Two unequal rooms joined by two doors

The hard box 0 < x < 6, 0 < y < 3 has a thin hard wall at x = 4, open for 0 < y < 1 and 2 < y < 3. Bound the lowest levels of the continuum −∇².

Bounds, including those on the lowest level's shift, are rounded outwards (lower ones down, upper ones up). Gaps, percentages and the shift come from the printed numbers.

Without the wall, the first levels are 5π²/36 = 1.371 and 2π²/9 = 2.193. With the doors shut, the first is 25π²/144 = 1.713473. At energy E, the mode sin qy with q = mπ/3 has κ = √(q² − E), and with unit value at the wall and zero at both ends, its slope drops there by D = κ(coth 4κ + coth 2κ).

Weinstein's method lowers the levels by relaxing ψ = 0 on the wall to the single condition ∫gψ dy = 0. Take g = 12 on (1, 1.25), 7 on (1.25, 1.75) and 12 on (1.75, 2), so that G = ∫g sin qy dy = [12 cos(q) − 5 cos(5q/4) + 5 cos(7q/4) − 12 cos(2q)]/q. At E = 1.68:

m | κ | D | G | G²/D ≤
1 | 0.7637914i | −8.7824 | 8.9876 | −9.197
3 | 2.862 | 5.724 | −5.389 | 5.074
5 | 5.073 | 10.15 | 0.447 | 0.020
7 | 7.215 | 14.43 | 2.955 | 0.606
9 | 9.335 | 18.67 | −3.297 | 0.583
11 | 11.446 | 22.89 | 1.266 | 0.071
13 | 13.55 | 27.10 | 1.072 | 0.043
15 | 15.654 | 31.31 | −1.978 | 0.125
17 | 17.755 | 35.51 | 1.217 | 0.042
19 | 19.854 | 39.71 | 0.118 | 0.001

The modes that the table skips have G = 0. The later terms add at most 0.076, for a total of at most −2.556. A negative total means that the constraint removes the one level below E, so λ₁ ≥ 1.68. From above, let ψ solve −∇²ψ = Eψ in each room. Across the doors it is piecewise linear, with 0 at the ends and 1 at 0.5 and 1 at 2.5. Its transform is F = [4 sin(q/2) − 2 sin(q) − 2 sin(2q) + 4 sin(5q/2)]/q². At E = 1.7:

m | κ | D | F | F²D ≤
1 | 0.7767736i | −22.49 | 0.4887 | −5.371
3 | 2.85825 | 5.7166 | 0.81057 | 3.756
5 | 5.071 | 10.14 | 0.2723 | 0.752
7 | 7.213 | 14.43 | −0.139 | 0.279
9 | 9.334 | 18.67 | −0.090 | 0.152
11 | 11.445 | 22.89 | −0.004 | 0.001
13 | 13.55 | 27.10 | 0.003 | 0.001
15 | 15.654 | 31.31 | 0.032 | 0.033
17 | 17.755 | 35.51 | 0.0236 | 0.020
19 | 19.854 | 39.71 | −0.019 | 0.015

The modes that the table skips have F = 0. The later terms add at most 0.042, for a total of at most −0.32. This has the sign of ∫|∇ψ|² − Eψ², so λ₁ ≤ 1.7. With several functions of each kind the sums become matrices, whose negative eigenvalues count the levels. The first row below starts afresh, with a constant g on each piece of wall and a single hat function in each door, and later rows subdivide these, most finely near the wall's tips. Levels that the first row already fixes to within 0.05% are left out.

functions g, ψ | λ₁ | λ₂ | λ₄ | λ₅ | λ₁'s gap/shift | time
1, 2 | 1.687 to 1.700 | 3.25 to 3.39 | 4.66 to 4.95 | 5.48 to 6.27 | 58% | 0.1 s
4, 4 | 1.6889 to 1.6946 | 3.270 to 3.332 | 4.900 to 4.927 | 6.00 to 6.15 | 26% | 0.1 s
8, 10 | 1.6905 to 1.6920 | 3.287 to 3.303 | 4.910 to 4.917 | 6.052 to 6.088 | 6.7% | 0.2 s
18, 24 | 1.69111 to 1.69123 | 3.294 to 3.296 | 4.912 to 4.914 | 6.067 to 6.071 | 0.54% | 0.2 s

The shift of λ₁ from the shut room is 0.02224 to 0.02237, and the table divides by the first. That is 6.5% of what removing the wall would give, with 67% of it open.